Two-electron density-matrix bounds for maleimide (C₄H₃NO₂), (12e, 12o)

The model geometry is planar C2v, with these bond lengths in Å: C1–O1, C4–O2 1.20; C1–C2, C3–C4 1.49; C1–N, C4–N 1.38; C2–C3 1.33; C2–H1, C3–H2 1.07; N–H3 1.01. Angles: C4–N–C1 112°, O1–C1–N 126°, H1–C2–C1 122°. H is the Coulomb Hamiltonian of 12 electrons in the 12 natural orbitals of a ¹A₁ CASSCF/6-31G solution, with 19 inner orbitals (10 a₁, 1 b₁, 8 b₂) kept full. This finite model is defined by its integrals in double precision, and its lower bounds say nothing about the continuum.

Orbitals (C2v labels; main atomic weights):
1 (a₁): σ(N–H3); N 2p 42%, H3 1s 31%
2 (a₁): σ(C–H); C2/C3 2p 39%, H1/H2 1s 36%
3 (b₂): σ(C–H); H1/H2 1s 44%, C2/C3 2p 38%
4 (a₂): π(C–O); O 2p 58%, C1/C4 2p 40%
5 (b₁): π(C–O, C–C); O 2p 38%, C2/C3 2p 35%
6 (b₁): π(C2–C3); C2/C3 2p 61%, O 2p 37%
7 (a₂): mixed π; C2/C3 2p 50%, O 2p 26%
8 (a₂): π*(C–O, C–C); C2/C3 2p 48%, C1/C4 2p 35%
9 (b₁): π*(C–O, C–N); C1/C4 2p 55%, O 2p 24%
10 (a₁): σ*(C–H); H1/H2 1s 57%, C2/C3 2p 21%
11 (b₂): σ*(C–H); H1/H2 1s 54%, C2/C3 2p 25%
12 (a₁): σ*(N–H3); H3 1s 59%, N 2p 23%

The determinant Φ with occupations |222222000000⟩ lies at −357.2301 hartree. E is H's lowest singlet eigenvalue, in millihartree (mEh) from there, and −E will be called the correlation energy. How closely does each positivity condition bound E, and what does it forbid?

Energy bounds are rounded outwards (lower ones down, upper ones up). The gaps and percentages that follow come from the printed numbers, and are rounded down where marked ≥.

⟨H⟩ is linear in the one- and two-electron density matrices (the moments), so its minimum under conditions that every state obeys is a lower bound, here certified in interval arithmetic. The minimizing moments are called the optimum. With annihilators a, occupations n = a†a and their total N, ⟨B†B⟩ ≥ 0 for any linear combination B of monomials aa (D), a†a† (Q) or a†a (G). For aaa (T1) or a†aa (T2), the three-electron terms cancel in ⟨B†B + BB†⟩ ≥ 0. The moments are spin-invariant, and obey the sum rules ⟨X(N − 12)⟩ = ⟨XS_z⟩ = 0 for X = 1 or a†a. So the 12 electrons form 21 singlet and 45 triplet pairs, as do the 12 holes. The 1,431 distinct moments fill blocks of these sizes.
operators | A₁ | A₂ | B₁ | B₂
D, Q, spin 0 | 25 | 18 | 18 | 17
D, Q, spin 1 | 13 | 18 | 18 | 17
G, spin 0 | 38 | 36 | 36 | 34
G, spin 1 | 38 | 36 | 36 | 34
T1, spin 1/2 | 144 | 143 | 143 | 142
T1, spin 3/2 | 50 | 55 | 55 | 60
T2, spin 1/2 | 436 | 432 | 432 | 428
T2, spin 3/2 | 194 | 198 | 198 | 202

H couples Φ by V = 83 mEh to a function with occupations |222220200000⟩ that lies Δ = 568 above it, so those two alone reach about Δ/2 − √(V² + Δ²/4) = −12. Full CI (56,928 ¹A₁ functions) gives a state Ψ with the leading weights |222222000000⟩ 0.860, |222220200000⟩ 0.023, |222211110000⟩ 0.022, |222121101000⟩ 0.011, |222112101000⟩ 0.0094, |222112011000⟩ 0.0067 and occupations 1.984, 1.982, 1.981, 1.936, 1.931, 1.892, 0.126, 0.060, 0.055, 0.018, 0.017, 0.017. Ψ proves E ≤ −154.2996 and is numerically exact, so a lower bound's gap to that is its own slack. Among cheaper upper bounds, CISD (190 functions) gives −139.7, CISDT (1,515 functions) gives −140.3 and CISDTQ (7,158 functions) gives −153.66.

In the ladder, Pauli caps each spin orbital at one electron. An eigenvalue is the least value of a condition's mean square over B with coefficients of norm 1, and the last column has those below −10⁻⁵ of the next two conditions, at each optimum.
conditions | E ≥ | gap | gap over −E | seconds | eigenvalues
D | −8686 | 8531.7004 | 5529% | 1.1 | Q −5.0, G −30
D+Pauli | −6333 | 6178.7004 | 4004% | 0.9 | Q −1.0, G −9.2
DQ | −2558 | 2403.7004 | 1558% | 1 | G −5.0, T1 −0.50
DG | −169.54 | 15.2404 | 9.9% | 1.4 | Q −0.029, T1 −0.032
DQG | −165.26 | 10.9604 | 7.1% | 1.6 | T1 −0.0095, T2 −0.020
DQG+T1 | −156.86 | 2.5604 | 1.7% | 4.7 | T2 −0.0051
DQG+T2 | −154.4664 | 0.1668 | 0.11% | 43 | –
DQG+T1+T2 | −154.4663 | 0.1667 | 0.11% | 48 | –

D alone lets orbital 1 [σ(N–H3)] hold 5.98 electrons, and Pauli closes 28% of the D gap.

The D+Pauli optimum violates Q, for example on orbital 3 [σ(C–H)]. For B = a†₃↑a†₃↓, B†B = (1−n₃↑)(1−n₃↓) = 1 − n₃↑ − n₃↓ + n₃↑n₃↓ has the mean 0.005 in Ψ, but −0.966 in that optimum. In all, Q closes 61% of the D+Pauli gap. Imposing this inequality alone gives E ≥ −6171, or 4.3% of the gain from Q.

The DQ optimum violates G, for example on orbitals 3 [σ(C–H)] and 12 [σ*(N–H3)]. For B = a†₃↑a₁₂↓, B†B = (1−n₃↑)n₁₂↓ = n₁₂↓ − n₃↑n₁₂↓ has the rounded mean 0.000 in Ψ, but −0.755 in that optimum. In all, G closes 99.5% of the DQ gap. Imposing this inequality alone gains next to nothing. All of G on these 2 orbitals gains next to nothing.

The DG optimum violates Q, for example on orbitals 2 [σ(C–H)] and 5 [π(C–O, C–C)]. Take B₁ = a†₂↑a†₅↓ and B₂ = a†₂↓a†₅↑.
rounded mean of | Ψ | DG
B₁†B₁ = (1−n₂↑)(1−n₅↓) = 1 − n₂↑ − n₅↓ + n₂↑n₅↓ | 0.0006 | 0.0007
B₂†B₂ = (1−n₂↓)(1−n₅↑) = 1 − n₂↓ − n₅↑ + n₂↓n₅↑ | 0.0006 | 0.0007
B₁†B₂ = a₅↓a₂↑a†₂↓a†₅↑ = a†₂↓a†₅↑a₅↓a₂↑ | −0.0003 | 0.0031
In the last column the cross term's size exceeds the Cauchy–Schwarz limit √(0.0007×0.0007) = 0.0007. For B = B₁ − B₂, ⟨B†B⟩ = 0.0007 + 0.0007 − 2×0.0031 = −0.0048, against 0.0018 in Ψ. In all, Q closes 28% of the DG gap. Imposing this 2×2 block alone gains next to nothing. All of Q on these 2 orbitals gains next to nothing.

The DQG optimum violates T1, for example on orbitals 5 [π(C–O, C–C)], 6 [π(C2–C3)], 7 [mixed π], 8 [π*(C–O, C–C)] and 9 [π*(C–O, C–N)]. Take B₁ = a₉↑a₈↑a₆↑ and B₂ = a₉↑a₇↑a₅↑ (braces are anticommutators).
rounded mean of | Ψ | DQG
{B₁†, B₁} = n₆↑n₈↑n₉↑ + (1−n₆↑)(1−n₈↑)(1−n₉↑) = 1 − n₆↑ − n₈↑ − n₉↑ + n₆↑n₈↑ + n₆↑n₉↑ + n₈↑n₉↑ | 0.033 | 0.043
{B₂†, B₂} = n₅↑n₇↑n₉↑ + (1−n₅↑)(1−n₇↑)(1−n₉↑) | 0.010 | 0.003
{B₁†, B₂} = [n₉↑ + (1−n₉↑)]a†₆↑a†₈↑a₇↑a₅↑ = a†₆↑a†₈↑a₇↑a₅↑ | −0.017 | −0.020
In the last column the cross term's size exceeds the Cauchy–Schwarz limit √(0.043×0.003) = 0.011. For B = B₁ + 2B₂, ⟨B†B + BB†⟩ = 0.043 + 4×0.003 − 4×0.020 = −0.025, against 0.005 in Ψ. In all, T1 closes 77% of the DQG gap. Imposing this 2×2 block alone gives E ≥ −165.14, or 1.4% of the gain from T1. All of T1 on these 5 orbitals gives E ≥ −164.67, or 7.0% of that gain.

The DQG optimum violates T2, for example on orbitals 7 [mixed π], 8 [π*(C–O, C–C)] and 9 [π*(C–O, C–N)]. Take B₁ = a†₉↓a₈↑a₇↑ and B₂ = a†₈↓a₉↑a₇↑.
rounded mean of | Ψ | DQG
{B₁†, B₁} = n₇↑n₈↑(1−n₉↓) + (1−n₇↑)(1−n₈↑)n₉↓ = n₉↓ + n₇↑n₈↑ − n₇↑n₉↓ − n₈↑n₉↓ | 0.011 | 0.000
{B₂†, B₂} = n₇↑(1−n₈↓)n₉↑ + (1−n₇↑)n₈↓(1−n₉↑) | 0.009 | 0.000
{B₁†, B₂} = −[n₇↑ + (1−n₇↑)]a†₈↑a†₈↓a₉↓a₉↑ = −a†₈↑a†₈↓a₉↓a₉↑ | −0.006 | −0.008
In the last column B₁ has a mean square of about zero, which by Cauchy–Schwarz leaves no room for such a cross term. For B = B₁ + B₂, ⟨B†B + BB†⟩ = 0.000 + 0.000 − 2×0.008 = −0.016, against 0.008 in Ψ. In all, T2 closes 98% of the DQG gap. Imposing this 2×2 block alone gives E ≥ −165.04, or 2.0% of the gain from T2. All of T2 on these 3 orbitals gives E ≥ −164.80, or 4.3% of that gain.

The DQG+T1 optimum violates T2, for example on orbitals 7 [mixed π], 8 [π*(C–O, C–C)] and 10, 11 [σ*(C–H)]. Take B₁ = a†₁₀↓a₁₁↑a₈↑, B₂ = a†₁₀↓a₁₁↑a₇↑, B₃ = a†₁₁↓a₁₀↑a₈↑ and B₄ = a†₁₁↓a₁₀↑a₇↑, with {B₁†, B₄} = {B₂†, B₃} = 0.
rounded mean of | Ψ | DQG+T1
{B₁†, B₁} = n₈↑(1−n₁₀↓)n₁₁↑ + (1−n₈↑)n₁₀↓(1−n₁₁↑) = n₁₀↓ − n₈↑n₁₀↓ + n₈↑n₁₁↑ − n₁₀↓n₁₁↑ | 0.00494 | 0.00408
{B₂†, B₂} = n₇↑(1−n₁₀↓)n₁₁↑ + (1−n₇↑)n₁₀↓(1−n₁₁↑) | 0.00479 | 0.00358
{B₃†, B₃} = n₈↑n₁₀↑(1−n₁₁↓) + (1−n₈↑)(1−n₁₀↑)n₁₁↓ | 0.00439 | 0.00341
{B₄†, B₄} = n₇↑n₁₀↑(1−n₁₁↓) + (1−n₇↑)(1−n₁₀↑)n₁₁↓ | 0.00428 | 0.00339
{B₁†, B₂} = [(1−n₁₀↓)n₁₁↑ − n₁₀↓(1−n₁₁↑)]a†₈↑a₇↑ = −(n₁₀↓ − n₁₁↑)a†₈↑a₇↑ | −0.00044 | −0.00060
{B₁†, B₃} = −[n₈↑ + (1−n₈↑)]a†₁₁↑a†₁₁↓a₁₀↓a₁₀↑ = −a†₁₁↑a†₁₁↓a₁₀↓a₁₀↑ | −0.00385 | −0.00319
{B₂†, B₄} = −[n₇↑ + (1−n₇↑)]a†₁₁↑a†₁₁↓a₁₀↓a₁₀↑ = −a†₁₁↑a†₁₁↓a₁₀↓a₁₀↑ | −0.00385 | −0.00319
{B₃†, B₄} = [n₁₀↑(1−n₁₁↓) − (1−n₁₀↑)n₁₁↓]a†₈↑a₇↑ = (n₁₀↑ − n₁₁↓)a†₈↑a₇↑ | −0.00049 | −0.00048
For B = B₁ + B₂ + B₃ + B₄, the last column gives ⟨B†B + BB†⟩ = 0.00408 + 0.00358 + 0.00341 + 0.00339 − 2×0.00060 − 2×0.00319 − 2×0.00319 − 2×0.00048 = −0.00046, against 0.00114 in Ψ. In all, T2 closes 93% of the DQG+T1 gap. Imposing this 4×4 block alone gains next to nothing. All of T2 on these 4 orbitals gains next to nothing.

The optima's moments, here and above, are uncertified. In this selection, n with no arrow counts both spins, and S is an orbital's spin.
rounded mean of | Ψ | DQG+T1+T2 | DQG+T1 | DQG | DQ
n₁ | 1.984 | 1.984 | 1.983 | 1.982 | 1.000
n₂ | 1.982 | 1.982 | 1.981 | 1.980 | 1.000
n₃ | 1.981 | 1.981 | 1.979 | 1.978 | 1.000
n₄ | 1.936 | 1.936 | 1.937 | 1.935 | 1.000
n₅ | 1.931 | 1.931 | 1.931 | 1.928 | 1.000
n₆ | 1.892 | 1.891 | 1.888 | 1.876 | 1.000
n₇ | 0.126 | 0.126 | 0.133 | 0.142 | 1.000
n₈ | 0.060 | 0.061 | 0.061 | 0.064 | 1.000
n₉ | 0.055 | 0.055 | 0.055 | 0.057 | 1.000
n₁₀ | 0.018 | 0.019 | 0.019 | 0.021 | 1.000
n₁₁ | 0.017 | 0.017 | 0.017 | 0.020 | 1.000
n₁₂ | 0.017 | 0.017 | 0.017 | 0.017 | 1.000
a†₇↑a†₇↓a₆↓a₆↑ | −0.149 | −0.149 | −0.154 | −0.166 | −0.470
a†₁₂↑a†₁₂↓a₁↓a₁↑ | −0.078 | −0.078 | −0.078 | −0.078 | 0.037
a†₇↑a†₇↓a₅↓a₅↑ | −0.076 | −0.076 | −0.075 | −0.072 | 0.362
S₇·S₈ | −0.022 | −0.022 | −0.020 | −0.025 | 0.270
S₅·S₆ | −0.019 | −0.019 | −0.018 | −0.018 | 0.548

So −154.4663 ≤ E ≤ −154.2996. CISD provably holds at least 139.7/165.26 ≥ 84.5% of the correlation energy by DQG, and 139.7/154.4663 ≥ 90.4% by DQG+T1+T2.